Bazley's matrices for the lowest S state of two particles of masses 4/3 and 1 around a charge 20

In the continuum, with a fixed nucleus, in units of 1/20 bohr and 400 hartree,
H = 3p₁²/8 + p₂²/2 − 1/r₁ − 1/r₂ + 1/(20r₁₂).
Bound E, the bottom of the spectrum with L = 0 and even parity.

Final and intermediate bounds are rounded outwards (lower ones down, upper ones up), with their coefficients rounded in the safe direction. Gaps come from the printed bounds.

1. No repulsion. The lowest S levels Eₖ are −7/6 (1s1s), −19/24 (1s2s), −13/18 (1s3s) and −67/96 (1s4s), with the continuum at −2/3, so E ≥ −1.16667. The radial functions, before normalizing, are
1s of particle 1: e^(−4r/3); 1s of particle 2: e^(−r); 2s of particle 2: (2 − r)e^(−r/2); 3s of particle 2: (27 − 18r + 2r²)e^(−r/3).

2. The matrix B of r₁₂. With x < y the two radii, r₁₂'s Legendre series contains (x²/(3y) + y)P₀. Call the radial integrals Dₖ. For example, particle 1's 1s cloud, spherically averaged, lies at a mean distance r + 9/(16r) − (9/(16r) + 3/8)e^(−8r/3) from a point at radius r.
B₁₁ = D₀ ≈ 1.92966
B₁₂ = D₀ ≈ −0.485058
B₂₂ = D₀ ≈ 6.12570
B₁₃ = D₀ ≈ −0.206483
B₂₃ = D₀ ≈ −1.81860
B₃₃ = D₀ ≈ 13.5582

3. Projecting the repulsion. On any span of these states, 1/(20r₁₂) ≥ B⁻¹/20 by Cauchy–Schwarz, while states outside it keep at least the next bare level. With 1s1s alone, B₁₁ ≤ 1.9297 gives E ≥ min(−7/6 + 1/(20·1.9297), −19/24) ≥ −1.14076.
For more states, let M = 20B + diag(1/(Eₖ − e)). By Sylvester's law of inertia, the projected operator has as many levels below e as there are Eₖ < e, less the number of M's negative pivots. Each M below comes from the rounded B, and its pivots have the same signs with the exact B.
With 1s2s added, at e = −1.14025, above one bare level, M ≈ [0.73831, −9.701160; −9.701160, 125.38275] has pivots 0.74, −2.09. So E ≥ −1.14025.
With 1s3s added, at e = −1.14012, above one bare level, M ≈ [0.92369, −9.701160, −4.129660; −9.701160, 125.38382, −36.37200; −4.129660, −36.37200, 273.5569] has pivots 0.92, 23.5, −15.6. So E ≥ −1.14012.
Likewise, at e = −0.78298, above two bare levels, M ≈ [35.98691, −9.701160, −4.129660; −9.701160, 7.39504, −36.37200; −4.129660, −36.37200, 287.6228] has pivots 36.0, 4.78, −6.82, so the second S level is at least −0.78298.

4. A trial state. Couple the orbitals e^(−4r) (s) and e^(−3r) (s), which have ⟨p²⟩ = 16 and 9, and ⟨1/r⟩ = 4 and 3.
The first has the potential 1/r − (1/r + 4)e^(−8r), which over the second's radial density 108r²e^(−6r) gives F⁰ ≈ 3 − 0.55102 − 0.31487 = 2.13411.
Multiplying the exponents by t gives ⟨H⟩ ≤ 10.5t² − 6.893294t, whose minimum at t ≈ 0.3283 proves E ≤ −1.13136.

Result: −1.14012 ≤ E ≤ −1.13136. Relative to the trial energy's rise above step 1, 0.03531, the gaps are 26.6% (one state), 25.2% (two states) and 24.8% (three states). A large basis gives −1.13156 (uncertified), 0.00856 above the lower bound and 0.0002 below the upper. Removing the outer particle within this sector takes between 185.8 and 189.4 hartrees.